Young-diagram inequalities for an SU(3) branched chain with four sites and one pendant site per cell

For each n ∈ ℤ, the sites aₙ, bₙ, cₙ and dₙ have three states (colours), P swaps two sites, and

H = Σₙ [P(aₙ, bₙ) + P(aₙ, aₙ₊₁) + 2 P(bₙ, cₙ) + P(cₙ, dₙ)].

Bound the ground-state energy per cell, e, in exact rationals.

Bounds and percentage ranges are rounded outwards (lower ends down, upper ends up), but values after ≈ are rounded to the nearest. The gap and percentages come from the printed bounds.

Averaged over n, let x = ⟨P(aₙ, bₙ)⟩, y = ⟨P(aₙ, aₙ₊₁)⟩, z = ⟨P(bₙ, cₙ)⟩ and u = ⟨P(cₙ, dₙ)⟩, so that e = x + y + 2z + u. A block here is two groups of sites, with one coupling inside each and one between them. The sum P(A) of all swaps in a group equals Σ(column − row) over the boxes of its Young diagram, which has at most three rows and is written by row lengths. The swaps across are P(A; B) = P(A ∪ B) − P(A) − P(B), and α⊗β → γ gives the diagrams of A, B and A ∪ B. A block's lowest level is a linear inequality on the means, and a linear program combines these.

Single bonds give x ≥ −1, y ≥ −1, z ≥ −1 and u ≥ −1, so e ≥ −1 − 1 − 2 − 1 = −5. Such blocks of three gain nothing in x, y, z and u alone.

Blocks of four sites:
- P(a₁, b₂, a₃; a₂) is least for [21]⊗[1] → [211], at −2 − 0 = −2, so x + 2y ≥ −2 (the last optimum had −3).
Then e = (1/2)x + (1/2)(x + 2y) + 2z + u ≥ −1/2 − 1 − 2 − 1 = −9/2 = −4.5. An optimal point is x = −1, y = −1/2, z = −1, u = −1. Such blocks of five or six gain nothing in x, y, z and u alone.

Bring in the uncoupled p = ⟨P(bₙ, dₙ)⟩, which must cancel in the end:
- P(a₁, c₁, d₁; b₁) is least for [21]⊗[1] → [211], at −2 − 0 = −2, so x + z + p ≥ −2.
- 2P(b₁, d₁; c₁) − P(b₁, d₁) is least for [11]⊗[1] → [111], at 2(−3 + 1) − (−1) = −3, tied with [2]⊗[1] → [21], so 2z + 2u − p ≥ −3.
Then e = (1/2)(x + 2y) + (1/2)(x + z + p) + (1/2)z + (1/2)(2z + 2u − p) ≥ −1 − 1 − 1/2 − 3/2 = −4. An optimal point is x = 0, y = −1, z = −1, u = −1, p = −1.

All two-group blocks of up to six among nine consecutive sites (ordered a₁, b₁, c₁, d₁, a₂, …), with 26 unknowns, stay at −4. The uncoupled p was picked with hindsight, by trying subsets of the means in this program's certificate.

From above, take products of antisymmetrized blocks. A swap is −1 inside one, and between blocks its mean is the chance of equal colours. Periods of 1, 2 and 3 cells were searched.
- Single sites, repeated every two cells: give colour 1 to a₁, c₁, b₂, d₂ and colour 2 to b₁, d₁, a₂, c₂. Then x = 0, y = 0, z = 0 and u = 0, so e ≤ 0.
- Pairs, repeated every three cells: antisymmetrize b₁c₁ in colours {1, 2}, a₂a₃ in colours {1, 2}, b₂c₂ in colours {1, 3} and b₃c₃ in colours {1, 3}; give colour 2 to d₂, d₃ and colour 3 to a₁, d₁. Then x = (0 + 2×1/4)/3 = 1/6, y = (2×0 − 1)/3 = −1/3, z = −1 and u = 0, so e ≤ −13/6 ≈ −2.1667.
- Up to three sites, repeated every three cells: antisymmetrize a₁a₂a₃ in a singlet, b₁c₁d₁ in a singlet, b₂c₂d₂ in a singlet and b₃c₃d₃ in a singlet. Then x = 1/3, y = (−2×1 + 1/3)/3 = −5/9, z = −1 and u = −1, so e ≤ −29/9 ≈ −3.2222.

Numerically, weighted clusters of 9 sites certify e ≥ −3.892 (0.6 s for the best cluster tried), and a matrix-product state of bond dimension 32 certifies e ≤ −3.612 (4 s). The gap between the rational bounds −4 and −29/9 is 0.778, about 15% of the best upper bound's depth below the infinite-temperature energy of 5/3. By the numerical bounds, the rational lower bound's own error is 13 to 50% of that gap.

The matrix-product state has x = −0.208, y = −0.562, z = −0.943, u = −0.956 and p = −0.804 (uncertified).